Temple and Schur bounds for Cu₆ as a triangle with a dangling site on each vertex

All 6 sites are Cu²⁺ (s = 1/2). H = Σ J Sᵢ·Sⱼ over 6 bonds (model values, cm⁻¹):
J = 40 on 1–2, 2–3
J = 30 on 1–3
J = −11 on 1–4
J = −10 on 2–5
J = −8 on 3–6
Bound E(S), the lowest energy of total spin S, and find the ground state's spin.

Bounds are rounded outwards (lower ones down, upper ones up), and the squared elements w and the terms of Schur's sum are rounded up. Errors and differences come from the printed numbers.

With S(…) summing spins, H is H₀ = 30 S₁·S₃ + 40 S(1,3)·S₂ plus V = −11 S₁·S₄ − 10 S₂·S₅ − 8 S₃·S₆. If S(1,3), S(1,2,3), S(1,2,3,6) and S(1,2,3,5,6) have spins a, b, c and d, H₀ has Kambe's levels ε = −5 a(a+1) + 20 b(b+1) − 37.5. Piece by piece,
  −11 S₁·S₄ ≥ −11×(1/2)×(1/2) = −2.75
  −10 S₂·S₅ ≥ −10×(1/2)×(1/2) = −2.5
  −8 S₃·S₆ ≥ −8×(1/2)×(1/2) = −2
So V ≥ −2.75 − 2.5 − 2 = −7.25.

By Weyl, a sector's nth level is at least its nth ε − 7.25; ρ is this bound for n = 2. Its first Kambe state has ⟨H⟩ = η ≥ E, where each bond of V adds J × projection factors × the dot product of the groups it joins. V's squared elements w to other states follow from 6j symbols, and only nonzero ones are listed. Temple gives E ≥ η − Σw/(ρ − η) if η < ρ. The Schur complement gives E ≥ L if L < ρ and Σ w/(ε − 7.25 − L) ≤ η − L.

S = 2, 5 multiplets: (a, b, c, d) = (1, 1/2, 1, 3/2) at ε = −32.5, (0, 1/2, 1, 3/2) at −22.5, (1, 3/2, 1, 3/2) at 27.5, (1, 3/2, 2, 3/2) at 27.5, …
  η = −32.5 − 11×(2/9)×(3/4) − 10×(−1/6)×(1/2) − 8×(2/3)×(1/4) = −209/6, between −34.83334 and −34.83333, and ρ = −29.75.
  To (0, 1/2, 1, 3/2) at −22.5: w = (−11 + 8)²×1/48 = 0.1875
  To (1, 3/2, 1, 3/2) at 27.5: w = (−11 + 2×10 − 4×8)²×1/288 < 1.8369
  To (1, 3/2, 2, 3/2) at 27.5: w = (−11 + 10×10)²×1/480 < 16.503
  To (1, 3/2, 2, 5/2) at 27.5: w = 11²×1/20 = 6.05
  Temple: E ≥ −34.83334 − 24.5774/5.08333 ≥ −39.669.
  Schur: L = −35.307 works, as 0.1875/5.557 + 1.8369/55.557 + 16.503/55.557 + 6.05/55.557 ≤ 0.03375 + 0.03307 + 0.29705 + 0.1089 = 0.47277 ≤ 0.47366.

S = 0, 5 multiplets: (a, b, c, d) = (1, 1/2, 0, 1/2) at ε = −32.5, (1, 1/2, 1, 1/2) at −32.5, (0, 1/2, 0, 1/2) at −22.5, (0, 1/2, 1, 1/2) at −22.5, …
  η = −32.5 + 0 + 0 − 8×(2/3)×(−3/4) = −28.5. The lowest ε is degenerate, so Weyl's E ≥ −39.75 stands.

S = 1, 9 multiplets: (a, b, c, d) = (1, 1/2, 0, 1/2) at ε = −32.5, (1, 1/2, 1, 1/2) at −32.5, (1, 1/2, 1, 3/2) at −32.5, (0, 1/2, 0, 1/2) at −22.5, …
  η = −32.5 + 0 + 0 − 8×(2/3)×(−3/4) = −28.5. The lowest ε is degenerate, so Weyl's E ≥ −39.75 stands.

Diagonalization certifies −35.2503 ≤ E(2) ≤ −35.2502. Errors from that upper end, relative to η − E ≈ −34.83333 + 35.2502 = 0.41687, with Schur and Ritz keeping the lowest Kambe states exactly:
  Weyl: ≥ −39.75 (1079%)
  Temple: ≥ −39.669 (1060%)
  1 state: ≥ −35.307 (14%), ≤ −34.83333 (100%)
  2 states: ≥ −35.286 (8.6%), ≤ −34.852 (95.5%)
Second-order perturbation theory, −34.83333 − 0.1875/10 − 1.8369/60 − 16.503/60 − 6.05/60 ≈ −35.2586, is too low by 2.0% of η − E.

For other spins Weyl gives E(3) ≥ 20.25 from (1, 3/2, 2, 5/2). That leaves S = 0, 1 and 2 open. With every sector diagonalized, E(1) ≤ −37.7554 and any other spin has E ≥ −36.9239, so 1 is lowest, by at least 0.8315 cm⁻¹.